Bazley's bounds for two particles on a sphere around a magnetic monopole, with softened dipolar repulsion

Two charged particles on a sphere that is pierced evenly by two flux quanta have H = ½(π₁² + π₂²) + V, with V = 30/(1 + r³) along the chord r, for unit radius. The π are kinetic momenta, every Landau level is kept, and there is no Zeeman term. E is the second level with total angular momentum 0, whose states are spatially symmetric.

Bounds are rounded outwards (lower ones down, upper ones up). Gaps come from the printed numbers.

Write the state as f(r) times the free state in the lowest Landau level. On f, H = 1 + K + V, and means ⟨…⟩ have the weight r⁵ on [0, 2]. Here Krᵏ = ¼k(k + 6) rᵏ − k(k + 4) rᵏ⁻², so Kr² = −12 + 4r² and Kr⁴ = −32r² + 10r⁴. ⟨Krᵏ⟩ = 0 and ⟨r⟩ = 12/7 give ⟨r²⟩ = 3, ⟨r³⟩ = 16/3, ⟨r⁴⟩ = 48/5, ⟨r⁵⟩ = 192/11, ⟨r⁶⟩ = 32, ⟨r⁷⟩ = 768/13, ⟨r⁸⟩ = 768/7, ⟨r⁹⟩ = 1024/5 and ⟨r¹¹⟩ = 12288/17.

K has eigenfunctions f₀ = 1, f₁ = 1 − (1/3)r² and f₂ = 1 − (5/6)r² + (5/32)r⁴, at 0, 4 and 10, and ⟨f₁²⟩ = ⟨1 − (2/3)r² + (1/9)r⁴⟩ = 1 − 2 + 16/15 = 1/15 and ⟨f₂²⟩ = ⟨1 − (5/3)r² + (145/144)r⁴ − (25/96)r⁶ + (25/1024)r⁸⟩ = 1 − 5 + 29/3 − 25/3 + 75/28 = 1/84. If P projects on the first n, Schwarz's inequality gives Bazley's V ≥ P(PV⁻¹P)⁻¹P. K plus this smaller operator is an n × n matrix with all other levels untouched, so its levels are lower bounds. V⁻¹ = (1 + r³)/30 needs
⟨f₀|1 + r³|f₀⟩ = ⟨1 + r³⟩ = 1 + 16/3 = 19/3
⟨f₀|1 + r³|f₁⟩ = ⟨1 − (1/3)r² + r³ − (1/3)r⁵⟩ = 1 − 1 + 16/3 − 64/11 = −16/33
⟨f₁|1 + r³|f₁⟩ = ⟨1 − (2/3)r² + r³ + (1/9)r⁴ − (2/3)r⁵ + (1/9)r⁷⟩ = 703/2145
⟨f₀|1 + r³|f₂⟩ = ⟨1 − (5/6)r² + r³ + (5/32)r⁴ − (5/6)r⁵ + (5/32)r⁷⟩ = 8/429
⟨f₁|1 + r³|f₂⟩ = ⟨1 − (7/6)r² + r³ + (125/288)r⁴ − (7/6)r⁵ − (5/96)r⁶ + (125/288)r⁷ − (5/96)r⁹⟩ = −8/143
⟨f₂|1 + r³|f₂⟩ = ⟨1 − (5/3)r² + r³ + (145/144)r⁴ − (5/3)r⁵ − (25/96)r⁶ + (145/144)r⁷ + (25/1024)r⁸ − (25/96)r⁹ + (25/1024)r¹¹⟩ = 11279/204204.
Normalized, V⁻¹ ≈ [[0.2111, −0.06259, 0.005697], [−0.06259, 0.1639, −0.06619], [0.005697, −0.06619, 0.1547]], which is inverted before rounding.
For n = 2, inverting and adding K gives [[5.3418, 2.0404], [2.0404, 10.8818]], with second eigenvalue 8.1118 + √(2.77² + 2.0404²) ≈ 11.552. Merging all its eigenvalues, 4.671 and 11.552, with the untouched 10, 18, … leaves E − 1 ≥ 10.000.
For n = 3, inverting and adding K gives [[5.4288, 2.4094, 0.8313], [2.4094, 12.4474, 3.5268], [0.8313, 3.5268, 17.9449]], with second eigenvalue 11.247 < 18, so E − 1 ≥ 11.246.

Rayleigh–Ritz in the same functions gives upper bounds. Here are the bounds on E − 1, with gaps relative to V's shift of this level, about 7.27.
n | lower | upper | gap
2 | 10.000 | 13.481 | 48%
3 | 11.246 | 11.312 | 0.91%
4 | 11.2720 | 11.2753 | 0.045%
8 | 11.274016483 | 11.274016572 | 1.2×10⁻⁶%
16 | 11.27401655708 | 11.27401655710 | 2.8×10⁻¹⁰%
Altogether 12.27401655708 ≤ E ≤ 12.27401655710.